A spin glass with unequal bonds on the Shastry–Sutherland lattice, repeating every 24 sites

The infinite Shastry–Sutherland lattice has sites (1,−2), (−2,−1), (2,1), (−1,2), repeated with periods (6,0) and (0,6), with metric R² = x² + y². Spins σ = ±1 have H = −Σ J σσ′, with bonds on the pairs at R² = 8 and those at 10. The couplings have periods (18,0) and (0,12). A cell's sites are a (1,−2), b (7,−2), c (13,−2), d (−2,−1), e (4,−1), f (10,−1), g (2,1), h (8,1), i (14,1), j (−1,2), k (5,2), l (11,2), m (1,4), n (7,4), o (13,4), p (−2,5), q (4,5), r (10,5), s (2,7), t (8,7), u (14,7), v (−1,8), w (5,8), x (11,8). Two letters name a bond, which may cross into the next cell. Unless listed, J = 1.

Sample 1: J = −1 on bh, cx, fh, sv; J = 2 on ae, ek, fl, hk, hl, jm, kq, nt; J = −3 on cd, or; J = 3 on gk, il, nq, ou, qw, rt, tx, uv.
Sample 2: J = −1 on il, rt, sv; J = 2 on cd, fl, gj, gk, hk, hn, io, nt, pv, rx, tw; J = −3 on or; J = 3 on ad, as, bt, bw, ci, cu, dj, fx, jm, kn, kq, lo, mq, qw.
Sample 3: J = −1 on as, av, bt, gm, il, lr, rx; J = −2 on fh, kn, sw; J = 2 on ad, bw, ci, dj, ek, jm, jp, kq, ms, or, pv, qw; J = −3 on cx, hl, ux; J = 3 on ae, cd, cf, eg, gj, mp, mq, ou, tx.
Sample 4: J = −1 on bh, cd, cx, dv, gm, ij, jp, qs, rt; J = −2 on hl, il, mp, nt, rx, tw, uv; J = 2 on ad, cu, gk, lo, lr, or, pv, qw; J = −3 on as, bt, eg, fh, io; J = 3 on av, be, jm, nq, ou, ux.

Bound each sample's ground-state energy per cell, E₀, over all configurations of the infinite lattice.

Per cell, E = −S + 2W, where S is the sum of the strengths |J|, and W is that sum over the broken (positive) terms. A loop with a negative product of J is frustrated: it must break a bond. If such loops are weighted so that those through each term add to at most its strength, their total weight is at most W. Those tried here repeat no letter, and loops must close in the infinite lattice.

Sample 1 has S = 88. Its shortest candidates have 3 terms (asv, cdi, cfx, cux, fhl, lor), and the best weights give W ≥ 5. Breaking as, ci, cx, fh, lo in every cell would pay for these, but gives bflh no break. Allowing up to 4, 5 terms (14, 32 candidates) gives 8, 9.
The certificate puts weight 1 on asv, cdi, cfx, fhl, bekh, cdvu, ilro, orxu, hlorn. So E₀ ≥ −88 + 2·9 = −70.
Setting σ = +1 only on c breaks bh, cf, ci, cu, fh, or, sv, so W = 9 and E₀ = −70. The shortest loops proved 56% of W.

Sample 2 has S = 101. Its shortest candidates have 3 terms (asv, ilo, lor, nrt, rtx), and the best weights give W ≥ 4. Breaking av, il, lr, rt in every cell would pay for these, but gives advs no break. Allowing up to 4, 5 terms (9, 23 candidates) gives 5, 6.
The certificate puts weight 1 on asv, ilo, lor, rtx, orxu, hlorn. So E₀ ≥ −101 + 2·6 = −89.
Setting σ = +1 on the whole cell breaks il, or, rt, sv, so W = 6 and E₀ = −89. The shortest loops proved 67% of W.

Sample 3 has S = 99. Its shortest candidates have 3 terms (adv, bfh, btw, cfx, gjm, hkn, ilo, knq, lor, qsw, rtx), and the best weights give W ≥ 10. Breaking av, bf, bt, fx, gm, hk, lo, nq, qs, rt in every cell would pay for these, but gives advs no break. Allowing up to 4, 5 terms (21, 39 candidates) gives 12, 14.
The certificate puts weight 1 on btw, bfh, cfx, gjm, hkn, knq, lor, qsw, advs, cfli, mqws, nrxt, adcuv, ortxu. So E₀ ≥ −99 + 2·14 = −71.
Setting σ = +1 only on h, n, r, t, x breaks as, av, bh, fx, gm, hk, il, nq, or, rx, sw, tw, so W = 14 and E₀ = −71. The shortest loops proved 71% of W.

Sample 4 has S = 97. Its shortest candidates have 3 terms (adv, aeg, asv, cdi, cfx, cux, dij, egk, gjm, mqs, puv, qsw), and the best weights give W ≥ 9. Breaking ae, cx, di, dv, ek, gj, pu, qs, sv in every cell would pay for these, but gives bfxt no break. Allowing up to 4, 5 terms (24, 50 candidates) gives 15, 16.
The certificate puts weight 2 on orxu; 1 on asv, aeg, adv, cux, dij, egk, gjm, puv, qsw, bfxt, cfli, opvu, hlrtn, hknrl. So E₀ ≥ −97 + 2·16 = −65.
Setting σ = −1 only on b, c, e, f, l, o, p, r, t, v, and reversing all spins with each step of (0,12), breaks ae, ci, cx, dv, ek, gm, ij, nr, ou, pu, qs, rt, sv, tx, so W = 16 and E₀ = −65. The shortest loops proved 56% of W.

All this took 2 s.